Barta bounds for the 3dδ level of SH¹⁶⁺ at R = 1.5

An electron in ℝ³ has H = −½Δ − 16/r_A − 1/r_B in atomic units, with A and B fixed 1.5 apart. With ξ = (r_A+r_B)/1.5 and η = (r_B−r_A)/1.5, 3dδ is ρ²e^(2iφ)f(ξ)g(η), in cylindrical ρ and φ, where f has no node and g has no node. We enclose its energy E without any integral.

Bounds are rounded outwards (lower ones down, upper ones up). Gaps come from the printed bounds.

The atomic ψ = ρ²e^(2iφ)exp(−(16/3)r_A) has Hψ/ψ = −128/9 − 1/r_B, which has no floor. With both cusps, ρ²e^(2iφ)exp(−(16/3)r_A − (1/3)r_B) has Hψ/ψ = −257/18 − (16/9)cos θ, where AB subtends θ at the electron, so −289/18 ≤ E ≤ −25/2.

For E = −(8/9)p², 2r_Ar_B(H−E) acts on fg as the sum of
X = −(ξ²−1)∂² − 6ξ∂ + p²(ξ²−1) − 25.5ξ and Y = −(1−η²)∂² + 6η∂ + p²(1−η²) − 22.5η.
X's lowest eigenvalue α and Y's lowest β grow with p and cancel at 3dδ, so α + β ≥ 0 at some p proves E ≥ −(8/9)p². By Barta's inequality they lie within the ranges of Xf/f and Yg/g for positive trial functions.

From below, take p = 4.1, t = (ξ−1)/(ξ+1) in [0,1), and f = (ξ+1)^(0.11) e^(−4.1ξ)h(t). Then Xf/f has the term (8.2×3.11 − 25.5)ξ ≥ 0.002, and the rest is −1.232 − 0.2321t − [t(1−t)²h″ + (3 − 18.18t − 1.22t²)h′]/h. Put h = exp(∫v dt) with v = 0.01. That makes the rest
−1.262 − 0.0504t + 0.0124t² − 0.0001t³,
which runs from −1.2620 at t = 0 to −1.3001 at 1. Adding the ξ term's 0.002, α ≥ −1.299.
Put g = exp(∫v dη) with v = 3.78 + 0.25η. Then Yg/g = 16.81 − 22.5η − 16.81η² − (1−η²)(14.5384 + 1.89η + 0.0625η²) + 6η(3.78 + 0.25η)
= 2.2716 − 1.71η − 0.8341η² + 1.89η³ + 0.0625η⁴,
whose turning and end values are 1.3200 at η = −1, 2.7046 at −0.42, 1.3292 at 0.70 and 1.6800 at 1. So β ≥ 1.320, α + β ≥ 0.021, and E ≥ −(8/9)(4.1)² ≥ −14.943. Here and below, coefficients are shown rounded, but each step and value uses the exact ones.

From above, take p = 4.08, and f = (ξ+1)^(0.12) e^(−4.08ξ)h(t). Then Xf/f has the term (8.16×3.12 − 25.5)ξ ≤ −0.0408, and the rest is −1.3392 − 0.2544t − [t(1−t)²h″ + (3 − 18.08t − 1.24t²)h′]/h. Put h = exp(∫v dt) with v = 0.01. That makes the rest
−1.3692 − 0.0737t + 0.0126t² − 0.0001t³,
which runs from −1.3692 at t = 0 to −1.4304 at 1. Adding the ξ term's −0.0408, α ≤ −1.410.
Put g = exp(∫v dη) with v = 3.92 + 0.05η. Then Yg/g = 16.6464 − 22.5η − 16.6464η² − (1−η²)(15.4164 + 0.392η + 0.0025η²) + 6η(3.92 + 0.05η)
= 1.23 + 0.628η − 0.9325η² + 0.392η³ + 0.0025η⁴,
whose turning and end values are −0.7200 at η = −1, 1.3601 at 0.49 and 1.3200 at 1. So β ≤ 1.361, α + β ≤ −0.049, and E ≤ −(8/9)(4.08)² ≤ −14.796.

At p = 4.1, α's floor −1.299 becomes −1.47 without the coefficient 0.01. At p = 4.1, β's floor 1.320 becomes −21.00 without the coefficient 3.78 and −0.18 without the coefficient 0.25. Without (ξ+1)^(0.11), Xf/f would fall like −0.9ξ and give no bound.

Tuning p and the polynomials in the two exponents, of the listed degrees in t and η, gives these bounds on E. It starts from a fit to the finite-difference results below. The slack is how far the floors lie under α and β at the true p.
degrees | lower | upper | gap/(−E) | slack under α, β | time
0, 0 | −48.3 | −3.8 | 300% | 0.2, 24 | 2 ms
0, 1 | −16.1 | −14.8 | 8.8% | 0.2, 1 | 30 ms
1, 2 | −14.907 | −14.846 | 0.41% | 0.0001, 0.09 | 50 ms
1, 3 | −14.860 | −14.849 | 0.074% | 0.0001, 0.02 | 60 ms
2, 4 | −14.85195 | −14.85098 | 0.0065% | 2×10⁻⁶, 0.001 | 70 ms
3, 6 | −14.851150 | −14.851121 | 0.00020% | <10⁻⁶, 3×10⁻⁵ | 0.1 s

Finite differences, uncertified, give E ≈ −14.8511 and α = −β ≈ −1.374. At degree 2, the best Yg/g touches its floor at −1.00 (weight 0.05) and 0.71 (weight 0.95), the weights being the Lagrange multipliers of the search for the highest floor. As a distribution these have ⟨η⟩ = 0.62 and ⟨η²⟩ = 0.53, against the true 0.67 and 0.49.